Bounding an observable with 2-RDM conditions: 8 electrons in 6 orbitals of thioacetaldehyde with its C2–S bond stretched to 2.25 Å

Thioacetaldehyde (C₂H₄S, SMILES CC=S, with its heavy atoms numbered from the left), with its C2–S bond stretched from 1.61 to 2.25 Å. Its heavy atoms lie in the xy plane. We keep 8 electrons in 6 localized RHF/6-31G* orbitals, and freeze the other 24. Filled in the mean field: 1 = s(S), 2 = σ(C2–S), 3 = p(S), 4 = pz(S). Empty: 5 = σ*(C2–S), 6 = pz(C2).

H = Σ h_pq E_pq + ½ Σ (pq|rs)(E_pq E_rs − δ_qr E_ps), where E_pq = a_p†a_q + b_p†b_q, and a and b annihilate up and down electrons. Our bounds are for this finite model, defined by these rounded integrals, with h_pq = h_qp, (pq|rs) = (qp|rs) = (rs|pq) and all others zero. All energies are in millihartree.
h11 = −3534, h22 = −2971, h33 = −2969, h44 = −2907, h55 = −2843, h66 = −2206, h12 = −169, h13 = 1, h15 = 134, h23 = 3, h25 = 277, h46 = 205
(11|11) = 529, (11|22) = 311, (11|33) = 465, (11|44) = 440, (11|55) = 422, (11|66) = 234, (22|22) = 568, (22|33) = 305, (22|44) = 318, (22|55) = 430, (22|66) = 466, (33|33) = 458, (33|44) = 389, (33|55) = 380, (33|66) = 232, (44|44) = 417, (44|55) = 374, (44|66) = 260, (55|55) = 442, (55|66) = 346, (66|66) = 552
(12|12) = 20, (13|13) = 101, (14|14) = 90, (15|15) = 75, (16|16) = 10, (23|23) = 9, (24|24) = 16, (25|25) = 115, (26|26) = 47, (34|34) = 23, (35|35) = 21, (36|36) = 2, (45|45) = 20, (46|46) = 44, (56|56) = 18
(11|12) = −3, (11|15) = 17, (11|25) = −92, (11|46) = −74, (22|12) = 27, (22|13) = −1, (22|15) = −65, (22|23) = −1, (22|25) = 101, (22|46) = 45, (33|12) = 9, (33|15) = −10, (33|25) = −71, (33|46) = −55, (44|12) = 10, (44|15) = −15, (44|25) = −55, (44|46) = −56, (55|12) = 14, (55|15) = −26, (55|23) = −1, (55|25) = −9, (55|46) = −15, (66|12) = 6, (66|15) = −41, (66|23) = −1, (66|25) = 124, (66|46) = 81
(12|15) = −37, (12|25) = −8, (12|46) = 1, (13|23) = 7, (13|35) = −11, (14|16) = −30, (14|24) = 9, (14|26) = 7, (14|45) = −11, (14|56) = 4, (15|25) = −9, (15|46) = −11, (16|24) = −3, (16|26) = −5, (16|45) = 2, (16|56) = −3, (23|35) = −12, (24|26) = 18, (24|45) = −10, (24|56) = 13, (25|46) = 55, (26|45) = 6, (26|56) = 26, (34|36) = −7, (45|56) = −3

We want two-sided bounds on A = n5 + n6, the number of electrons excited into σ*(C2–S) and pz(C2), in the lowest singlet. Which conditions matter for it? The variational 2-RDM (two-electron reduced density matrix) lower bound, or bootstrap, is a semidefinite program. Its unknowns are the one- and two-body moments (expectation values), and it minimizes ⟨H⟩ under conditions that the true state meets. The moments that it finds, the minimizer, need not be those of any state. They can be taken real, and averaged over spin rotations and the changes of orbitals' signs that leave H unchanged. We start with the sum rules ⟨N⟩ = 8, ⟨E_pq N⟩ = 8⟨E_pq⟩ and ⟨S²⟩ = 0, and with ⟨O†O⟩ ≥ 0 for every O that removes two electrons (the P condition), adds two (Q) or moves one (G). To bound A, we minimize ⟨A⟩ or ⟨−A⟩ instead, with the ceiling ⟨H⟩ ≤ −14457.89, which is just above the energy of the trial state. At each step we try further conditions, going on to larger ones, up to a limit, if none gains much. We shortlist them by their results, and from that list keep the cheapest that narrows the range at least nine tenths as much as the best. Tables also give the gain in the energy bound.

For orbital 1, say, α1 = a1†a1, β1 = b1†b1, α1′ = 1 − α1, n1 = E11, m1 = 2 − n1, S1 is its spin, and s1 projects on single occupation. A configuration lists the number of electrons in each orbital. We compare with a trial state, here the lowest singlet eigenvector, at −14457.901. Its main configurations, with their weights rounded down, are 222200 74.8%, 222101 11.9%, 212111 8.0%, 222002 1.4%, 212210 1.3%, 202220 1.0%. Numbers are computed in floating point unless they are called proved. Proved bounds are rounded outwards. Unproved energies and gains can be off by 1 in their last digit, as we round them so that they add up. Working uses the printed numbers, an expectation value given without working uses the unrounded moments, and a 0 may be a small number rounded.

The trial state has ⟨A⟩ = 0.3757. Adding λA to H, made Hermitian, would change its energy by λ⟨A⟩ − ½χλ² to second order, with χ = 5 per hartree. So actual states with a small extra energy g can shift ⟨A⟩ by about √(2χg). P, Q and G bound the energy by −14463.596, which is g = 5.706 below the ceiling, and that suggests a range of ±0.2389. Diagonalizing H + λA for all λ shows that actual singlet states within that g shift it by −0.2060 and +0.2621 at most.

Step 1. The range is 0.1970 to 0.6579, a width of 0.4609. We always look at the end that is further from the trial state's value. Here that is the upper end, the minimizer of ⟨−A⟩. We show a few of the moments, rounded, in units of 10⁻⁴. We mostly pick ones that differ a lot from the trial state's, or that A or a test below depends on.
moment | meaning | trial state | minimizer
m4 | holes in pz(S) | 2405 | 4287
n5 | electrons in σ*(C2–S) | 1321 | 2194
n6 | electrons in pz(C2) | 2436 | 4386
S2·S5 | spin correlation of σ(C2–S) and σ*(C2–S) | −615 | −1053
S3·S6 | spin correlation of p(S) and pz(C2) | 0 | −132
S4·S6 | spin correlation of pz(S) and pz(C2) | −1418 | −2450
E52 | an electron from σ(C2–S) to σ*(C2–S) | −2475 | −3513
Against the trial state, the minimizer changes the terms of H that move no electrons by +77.65. Among the others, it saves most on moving an electron from σ(C2–S) to σ*(C2–S) (−45.57), then an electron from pz(S) to pz(C2) (−20.54).

In the first two steps we search separately for broken equations ⟨[H, E_pq]⟩ = 0, and may reserve a numbered test for one of them, even if other kinds of test promise more. To find the other numbered tests, we scan thousands of simple inequalities at the minimizer, and pick a few that it breaks, favouring short ones with a large estimated gain.

(1) An eigenstate's energy doesn't change to first order when pz(C2) is rotated into pz(S), so ⟨[H, E46]⟩ = 0. We write out the commutator's largest terms, with the moments as plain numbers, and add the others last.
⟨[H, E46]⟩ = ⟨−272 E64 − 179 E52E64 − 201 E52 + 274 S4·S6 − 137 E64² − 81 n6 + 68.5 m4n6 + …⟩ = −272(0.4462) − 179(−0.4912) − 201(−0.3513) + 274(−0.245) − 137(−0.2819) − 81(0.4386) + 68.5(0.4981) + (−26.31) ≈ −19.06, which is impossible.

(2) W = 3 S2·S5 − 5 S2·S6 vanishes unless σ(C2–S) has an unpaired electron. If only orbital 5 has one too, W ≥ −9/4, and if only 6 has, W ≥ −5/4. If both have, W is −½ in the quartet and −3 or 4 in the doublets. So W ≥ −3 s2.
⟨3 s2 + 3 S2·S5 − 5 S2·S6⟩ = 3(1607) + 3(−1053) − 5(371) = −193, which is impossible. The trial state gives 162.

(3) X = β3′ + α6 − α3′ takes integer values, so X(X − 1) ≥ 0.
⟨½X(X − 1)⟩ = ⟨α3′ − α3′β3′ − α3′α6 + β3′α6⟩ = 96 − 34 − 96 + 7 = −27, which is impossible. The trial state gives 0.

Erdahl's T2 condition is ⟨O†O + OO†⟩ ≥ 0 for any sum O of products of a creator followed by two annihilators. The three-body terms cancel. Three sets in braces give the orbitals for each of O's three factors. Doublet or quartet limits O to that spin. We can ask that a few orbitals have a positive reduced density matrix, with only the electron numbers and spins that the other orbitals can complete. Its higher moments are new unknowns, shared with any other condition on those orbitals. A triangle inequality says that the probabilities of an occupation pattern on three spin orbitals and of its opposite have a nonnegative sum. The Brillouin conditions are ⟨[H, E_pq]⟩ = 0, which holds in any eigenstate.
A condition's cost is its number of Lagrange multipliers: one for an equation or inequality, and r(r + 1)/2 for each spin block with r rows, which makes 2034 for P, Q and G.
To search for good orbitals for a type of condition, we estimate the gains of many choices for the end that we look at, solve with up to three of the most promising, and list the best for that end. Other candidates may just take the orbitals of a numbered test. In all we solve with 12 conditions, and list 9.
condition | cost | energy gain | least ⟨A⟩ | greatest ⟨A⟩ | width
(3) alone | 1 | 0.071 | 0.1972 | 0.6556 | 0.4584
(1) alone | 1 | 0.000 | 0.2027 | 0.6506 | 0.4479
Brillouin conditions | 15 | 0.000 | 0.2128 | 0.6383 | 0.4255
density matrix of {2,5,6} | 91 | 1.136 | 0.2140 | 0.6258 | 0.4118
(2) for every choice of orbitals | 120 | 0.134 | 0.1999 | 0.6537 | 0.4538
doublet T2 on {2,4,5,6}†{6}{2,4,5,6} | 406 | 0.834 | 0.2071 | 0.6311 | 0.4240
all triangle inequalities | 440 | 0.078 | 0.1972 | 0.6534 | 0.4562
quartet T2 on {1,2,4,5,6}†{2,5,6}{4,5,6} | 465 | 2.649 | 0.2393 | 0.5865 | 0.3472
T2 on {1,2,4,6}†{2,6}{5,6} | 484 | 0.980 | 0.2084 | 0.6294 | 0.4210
The Brillouin conditions close 0% of the energy gap, and 8% of the range. We keep quartet T2 on {1,2,4,5,6}†{2,5,6}{4,5,6}.

Step 2. We look at the upper end, the minimizer of ⟨−A⟩.
moment | meaning | trial state | minimizer
n5 | electrons in σ*(C2–S) | 1321 | 1947
n6 | electrons in pz(C2) | 2436 | 3918
m2n5 | holes in σ(C2–S) times electrons in σ*(C2–S) | 1478 | 2201
S4·S6 | spin correlation of pz(S) and pz(C2) | −1418 | −2251
E52 | an electron from σ(C2–S) to σ*(C2–S) | −2475 | −3318

(4) This tests the amplitude for moving two electrons from σ(C2–S) and σ*(C2–S) to pz(S) and pz(C2) with the T2 operators u = b4†a2a5, v = b4†a4a6 and w = b4†a1a5, writing (u,v) for ⟨u†v + vu†⟩.
(u,u) = ⟨α2β4′α5 + α2′β4α5′⟩ = ⟨α2′ − α2′β4′ − α2′α5 + β4′α5⟩ = 925 − 494 − 860 + 458 = 29
(v,v) = ⟨α4β4′α6 + α4′β4α6′⟩ = ⟨α4′ − α4′β4′ − α4′α6 + β4′α6⟩ = 1904 − 284 − 1838 + 337 = 119
(w,w) = ⟨α1β4′α5 + α1′β4α5′⟩ = ⟨α1′ − α1′β4′ − α1′α5 + β4′α5⟩ = 48 − 13 − 47 + 458 = 446
(u,v) = ⟨a4†a6†a5a2⟩ = −53
(u,w) = ⟨−a2†a1 + a2†a1β4′ + a2†a1α5⟩ = −171 + 75 + 161 = 65
(v,w) = ⟨a4†a6†a5a1⟩ = 7
For O = 7u + 3v − w, (O,O) = 49(29) + 9(119) + 446 + 42(−53) − 14(65) − 6(7) = −240, which is impossible. The trial state gives 342.

T1 is like T2, but for products of three annihilators. T2′ extends T2 by letting each of its two squares add its own single annihilators, on any of the same orbitals, to O. Braces limit O to some orbitals. The stability condition is ⟨[O†, [H, O]]⟩ ≥ 0 for every combination O of the E_pq, which keeps N and S and so can't lower the energy.
We solve with 17 conditions, and list 10. From a long list like this one we also drop some at random, but never the best of all for that end.
condition | cost | energy gain | least ⟨A⟩ | greatest ⟨A⟩ | width
Brillouin conditions | 15 | 0.007 | 0.2532 | 0.5714 | 0.3182
T2 on {4}†{5,6}{1,2,4} | 99 | 0.000 | 0.2393 | 0.5854 | 0.3461
density matrices of {1,2,4} and {1,2,5} | 182 | 0.223 | 0.2436 | 0.5795 | 0.3359
quartet T1 | 210 | 0.000 | 0.2393 | 0.5865 | 0.3472
all triangle inequalities | 440 | 0.000 | 0.2393 | 0.5864 | 0.3471
T2′ on {1,2,5} | 606 | 0.115 | 0.2413 | 0.5832 | 0.3419
T2′ on {1,2,6}†{4,6}{4,5,6} | 640 | 0.005 | 0.2393 | 0.5818 | 0.3425
stability condition | 666 | 0.000 | 0.2393 | 0.5865 | 0.3472
density matrices of {1,2,3,5} and {2,4,5,6} | 1014 | 1.765 | 0.2783 | 0.5022 | 0.2239
quartet T2 on {1,2,4,5,6} | 1275 | 0.615 | 0.2501 | 0.5597 | 0.3096
We keep the density matrices of {1,2,3,5} and {2,4,5,6}.

Step 3. We look at the upper end, the minimizer of ⟨−A⟩.
moment | meaning | trial state | minimizer
m4 | holes in pz(S) | 2405 | 3306
n5 | electrons in σ*(C2–S) | 1321 | 1685
n6 | electrons in pz(C2) | 2436 | 3337
S4·S6 | spin correlation of pz(S) and pz(C2) | −1418 | −1949
E52 | an electron from σ(C2–S) to σ*(C2–S) | −2475 | −3002

We solve with 10 conditions, and list 7.
condition | cost | energy gain | least ⟨A⟩ | greatest ⟨A⟩ | width
Brillouin conditions | 15 | 0.093 | 0.2915 | 0.4884 | 0.1969
T1 on {1,2,3,4} | 220 | 0.000 | 0.2783 | 0.5022 | 0.2239
density matrices of {1,2,4}, {1,2,6}, {1,3,4} and {1,3,6} | 364 | 0.004 | 0.2783 | 0.5021 | 0.2238
all triangle inequalities | 440 | 0.000 | 0.2783 | 0.5022 | 0.2239
density matrix of {1,2,5,6} | 507 | 0.508 | 0.2967 | 0.4729 | 0.1762
stability condition | 666 | 0.000 | 0.2783 | 0.5022 | 0.2239
T1 on {1,5,6}{1,2,4,6}{2,4,5,6} | 796 | 0.080 | 0.2806 | 0.4986 | 0.2180
We keep the density matrix of {1,2,5,6}.

For comparison, we add whole conditions to P, Q and G in place of ours.
condition | cost | energy gap | width | width with the Brillouin conditions too
all of T1 | 2695 | 2.796 | 0.3310 | 0.3035
all of T2′ | 30201 | 0.765 | 0.1759 | 0.1605

For the conditions that we kept, the Lagrange multipliers write A and −A as constants plus terms with nonnegative expectation values (sum-of-squares certificates, too long to print). Rounding them and the trial state, checking in exact arithmetic and rounding the result outwards proves 0.2966 ≤ ⟨A⟩ ≤ 0.4730.